Hydrogen in a spherical cavity with a screening cloud and a Robin wall: local-energy bounds

In atomic units, H = −½∇² − 1/r + 1 − (4/27)r² acts in the 3D continuum region r < 1.5, with ∂ψ/∂r = ½ψ at r = 1.5. The terms after the first two are the potential of a uniform cloud of charge −1 that fills the ball. Bound E, the lowest level with ℓ = 0, from both sides. Levels are counted within that sector.

Bounds are rounded outwards (lower ones down, upper ones up). Gaps come from the printed numbers.

Put r = 1.5x and write the radial function as f(x). On 0 < x < 1,
  Hf = [−2x f″ − 4f′ − (6 − 9x + 3x³)f]/(9x).
The boundary condition is f′(1) = (3/4)f(1). If f > 0 inside, E lies between the extremes of the local energy e = Hf/f (Barta). For e to stay finite, f needs f′(0) = −(3/2)f(0) (the cusp).

For f = a₀ + a₁x + a₂x² that means 3a₀ + 2a₁ = 0 and 3a₀ − a₁ − 5a₂ = 0, so f = 10 − 15x + 9x². Then e = (24 − 63x + 17x² + 15x³ − 9x⁴)/(30 − 45x + 27x²), which is least at x = 1 and greatest at x = 0, so −4/3 ≤ E ≤ 0.8.

Degree 3 allows:
  f = 6 − 9x + 9x² − 2x³,
  f′ = −9 + 18x − 6x²,
  f″ = 18 − 12x,
  9x·Hf = −87x² + 75x³ + 9x⁴ − 27x⁵ + 6x⁶,
  e = (−29x + 25x² + 3x³ − 9x⁴ + 2x⁵)/(18 − 27x + 27x² − 6x³).
Expand both polynomials in x^j(1 − x)^(5 − j):
j | numerator | denominator | ratio
0 | 0 | 18 | 0.00
1 | −29 | 63 | −0.46
2 | −91 | 99 | −0.92
3 | −96 | 93 | −1.03
4 | −44 | 51 | −0.86
5 | −8 | 12 | −0.67
The denominators are positive, so f has no other zero and e is a weighted mean of the ratios. Rows 3 and 0, rounded outwards, prove −1.04 ≤ E ≤ 0.00.

Degree 7 does better:
  f = 442 − 663x + 914x² − 664x³ + 423x⁴ − 176x⁵ + 53x⁶ − 9x⁷,
  f′ = −663 + 1828x − 1992x² + 1692x³ − 880x⁴ + 318x⁵ − 63x⁶,
  f″ = 1828 − 3984x + 5076x² − 3520x³ + 1590x⁴ − 378x⁵,
  9x·Hf = −3012x + 4485x² − 6036x³ + 4035x⁴ − 2331x⁵ + 1098x⁶ − 738x⁷ + 447x⁸ − 159x⁹ + 27x¹⁰,
  e = (−1004 + 1495x − 2012x² + 1345x³ − 777x⁴ + 366x⁵ − 246x⁶ + 149x⁷ − 53x⁸ + 9x⁹)/(1326 − 1989x + 2742x² − 1992x³ + 1269x⁴ − 528x⁵ + 159x⁶ − 27x⁷).
Expand both polynomials in x^j(1 − x)^(9 − j):
j | numerator | denominator | ratio
0 | −1004 | 1326 | −0.75716
1 | −7541 | 9945 | −0.75827
2 | −26196 | 34566 | −0.75785
3 | −55215 | 72894 | −0.75747
4 | −77743 | 102591 | −0.75780
5 | −75618 | 99753 | −0.75805
6 | −50688 | 66867 | −0.75804
7 | −22524 | 29718 | −0.75792
8 | −6004 | 7920 | −0.75808
9 | −728 | 960 | −0.75833
Rows 9 and 0, rounded outwards, prove −0.75834 ≤ E ≤ −0.75716.

The next level in the sector is Δ ≈ 3.80 higher. Polynomials fitted to flatten e about a numerical solution's energy, checked exactly, give:
degree | lower | upper | gap/Δ | seconds
4 | −0.82 | −0.70 | 0.032 | 0.007
6 | −0.7590 | −0.7572 | 4.7e-4 | 0.01
8 | −0.7580683 | −0.7580669 | 3.7e-7 | 0.01

At E ≈ −0.7581 the eigenfunction's series begins 1 − 1.5x + 2.07x² − 1.51x³ + 0.969x⁴ − 0.419x⁵, and f/442 begins 1 − 1.5x + 2.07x² − 1.50x³ + 0.957x⁴ − 0.398x⁵. The printed f of degree 7 has ⟨r⟩ ≈ 1.135, against 1.135 for the eigenfunction (both uncertified). Its bounds are 3.1e-4 Δ apart, while its mean energy is only 1.3e-9 Δ above E (from unrounded values).

The sector's lowest level of H + gr² is concave in g, with slope ⟨r²⟩. Local-energy bounds put it above −0.744277 at g = 0.01, above −0.771876 at g = −0.01 and below −0.758067 at g = 0. The two chords give 1.3790 ≤ ⟨r²⟩ ≤ 1.3809.